A two-dimensional donor with Rashba coupling, in a Zeeman field

In effective atomic units, H = ½p² + ½(σ_xp_y − σ_yp_x) − 0.25σ_z − 1/r, with Pauli matrices σ. Enclose E, the lowest level with J_z = L_z + σ_z/2 = −1/2, in the 2D continuum.

Bounds, including intermediate ones, are rounded outwards (lower ones down, upper ones up), and each ε up to which W ≥ 0 is proved is rounded down. Gaps and percentages come from the printed numbers.

Without the attraction, H₀ has the lowest band ½p² − √((½p_y)² + (½p_x)² + 0.25²). At its minimum the spin lies along the field, and the energy is E₀ = −0.25.

Absorbing the coupling into a matrix gauge field costs at most (0.25 + 0.25)/2, so the diamagnetic inequality gives E ≥ −2 − 0.25 − 0.25 = −2.5. Giving 0.4p² to the attraction puts its lowest level in this sector, n = 1/2, at −2/0.8. Then the band of H₀ − 0.4p² starts at −0.5²/0.4 − 0.2·0.25²/0.5 = −0.65. Together, E ≥ −3.150. From above, the trial function e^(−λr) with n, m, spin = 1/2, 0, ↓ has ⟨H⟩ = 0.5λ² − 2λ + 0.25, and λ = 2 gives E ≤ −1.75.

To prove E ≥ ε, show that H − ε has no negative eigenvalue. For a share t of the kinetic energy, write H − ε = [t(p² + λ²)/2 − 1/r] + W. The bracket is diagonal in the Sturmians, which are Coulomb functions with the common exponent λ and ⟨1/r⟩ = 1. Its entries are tλn − 1, with n = radial nodes + |m| + ½, so only the first few are negative. If W ≥ 0, then W ≥ WP(PWP)⁻¹PW for any projector P (Aronszajn), and with P on a few Sturmians that leaves a finite matrix. For one function φ, with w = ⟨s, Wφ⟩ on each Sturmian s, the determinant changes sign, so that one negative eigenvalue is lifted, if ⟨φ, Wφ⟩ + Σw²/(tλn − 1) < 0. Sturmians left out of a table have w = 0.

Take t = 0.757, λ = 2 and ε = −2.064. Then the band of H₀ − 0.3785p² starts at −0.5²/0.486 − 0.243·0.25²/0.5 ≥ −0.54478. That is at least ε + tλ²/2 = −0.55, so W ≥ 0. For the single Sturmian φ with n, m, spin = 1/2, 0, ↓,
  Wφ = [0.243/r + 0.064 + ½(σ_xp_y − σ_yp_x) − 0.25σ_z]φ.
The table has each operator's element between s and φ at λ = 1. By scaling, w is their sum with the weights 0.064/2 = 0.032, 0.5 and −0.25/2 = −0.125, plus 0.243 for s = φ.
s (n, m, spin) | overlap | σ_xp_y − σ_yp_x | σ_z | w | tλn − 1 | w²/(tλn − 1)
1/2, 0, ↓ | 1/2 | 0 | −1/2 | 0.3215 | −0.243 | −0.4254
3/2, 0, ↓ | −1/2 | 0 | 1/2 | −0.07850 | 1.271 | 0.004848
3/2, −1, ↑ | 0 | −√2/2 | 0 | −0.3536 | 1.271 | 0.09837
The last column and ⟨φ, Wφ⟩ = 0.3215 add up to −6.8e-4 < 0. That lifts the bracket's only negative entry, so E ≥ −2.064.

A mixture φ = Σ c·s does better, at t = 0.75, λ = 2 and ε = −2.05. Then the band of H₀ − 0.375p² starts at −0.5²/0.5 − 0.25·0.25²/0.5 = −0.53125. That covers ε + tλ²/2 = −0.55. With ⟨X⟩ for ⟨s, Xφ⟩ at λ = 2,
  w = ⟨s, Wφ⟩ = 0.5·n·c + 0.05⟨1⟩ + 0.5⟨σ_xp_y − σ_yp_x⟩ − 0.25⟨σ_z⟩.
s (n, m, spin) | c | ⟨1⟩ | ⟨σ_xp_y − σ_yp_x⟩ | ⟨σ_z⟩ | w | tλn − 1 | w²/(tλn − 1)
1/2, 0, ↓ | 5 | 1.2500 | −0.70711 | −1.2500 | 1.2714 | −0.25 | −6.4658
3/2, 0, ↓ | 0 | −1.2500 | 0 | 1.2500 | −0.37500 | 1.25 | 0.11250
3/2, −1, ↑ | 1 | 0.75000 | −3.5355 | 0.75000 | −1.1678 | 1.25 | 1.0910
5/2, 0, ↓ | 0 | 0 | 0.70711 | 0 | 0.35356 | 2.75 | 0.0455
5/2, −1, ↑ | 0 | −0.43301 | 0 | −0.43301 | 0.086602 | 2.75 | 0.00273
Here Σ cw = 5.189 and the last column sums to −5.214. Their total is negative, so E ≥ −2.05.

Now P takes all Sturmians with n ≤ N. The upper bound is Rayleigh–Ritz's in the same shells, with its own λ, and both are checked in interval arithmetic.
N | functions | λ | t | lower | upper | gap/binding | seconds, given λ
1/2 | 1 | 2 | 0.757 | −2.063 | −1.75 | 0.18 | 0.01
3/2 | 3 | 1.9 | 0.787 | −2.03590 | −2.0312 | 0.0026 | 0.01
5/2 | 5 | 2 | 0.75 | −2.035000 | −2.03488 | 6.7e-5 | 0.009
9/2 | 9 | 2 | 0.75 | −2.034986291 | −2.034986242 | 2.7e-8 | 0.009
The binding energy obeys 1.784986242 ≤ E₀ − E ≤ 1.784986291, and relative gaps use its lower end. The earlier lower bounds fall short of the best upper one by 26% (diamagnetic inequality), 62% (shared kinetic energy), 1.6% (one-function projection) and 0.84% (mixture).

Perturbation theory from −2 adds 0.25 at first order, and −0.25 (|m| = 1) at second order. Its total, −2.0000, is above the best upper bound by 2.0% of the binding energy.

At N = 5/2 and λ = 2, a small t leaves more Sturmians with tλn < 1, and a large t makes W ≥ 0 fail sooner:
t | 1/(tλ) | W ≥ 0 is proved up to ε = | lower
0.08 | 6.25 | −0.411 | none found
0.2 | 2.50 | −0.657 | −2.0366
0.4 | 1.25 | −1.084 | −2.03523
0.75 | 0.667 | −2.032 | −2.035000
0.87 | 0.575 | −2.718 | −2.718

The best Ritz function's moments (uncertified), with the first trial's in brackets, are ⟨1/r⟩ ≈ 3.93 (4.00), ⟨r⟩ ≈ 0.514 (0.500), ⟨σ_xp_y − σ_yp_x⟩ ≈ −1.06 (0) and ⟨σ_z⟩ ≈ −0.784 (−1.00). The weights of abs(m) = 0 and 1 are 0.8921 and 0.1079.

Other levels, bounded the same way:
sector | level | lower | upper | level − E ≥ | ≤
J_z = 1/2 | 1 | −2.4576 | −2.4575 | −0.4227 | −0.4225
J_z = 3/2 | 1 | −0.6320 | −0.6319 | 1.4029 | 1.4031
J_z = −3/2 | 1 | −0.5163 | −0.5161 | 1.5186 | 1.5189

Varying a factor on the coupling:
factor | E₀ | binding at least | at most
0.3 | −0.25 | 1.5276 | 1.5277
0.7 | −0.25 | 1.6451 | 1.6452
1 | −0.25 | 1.7849 | 1.7850
1.4 | −0.3088 | 1.9686 | 1.9687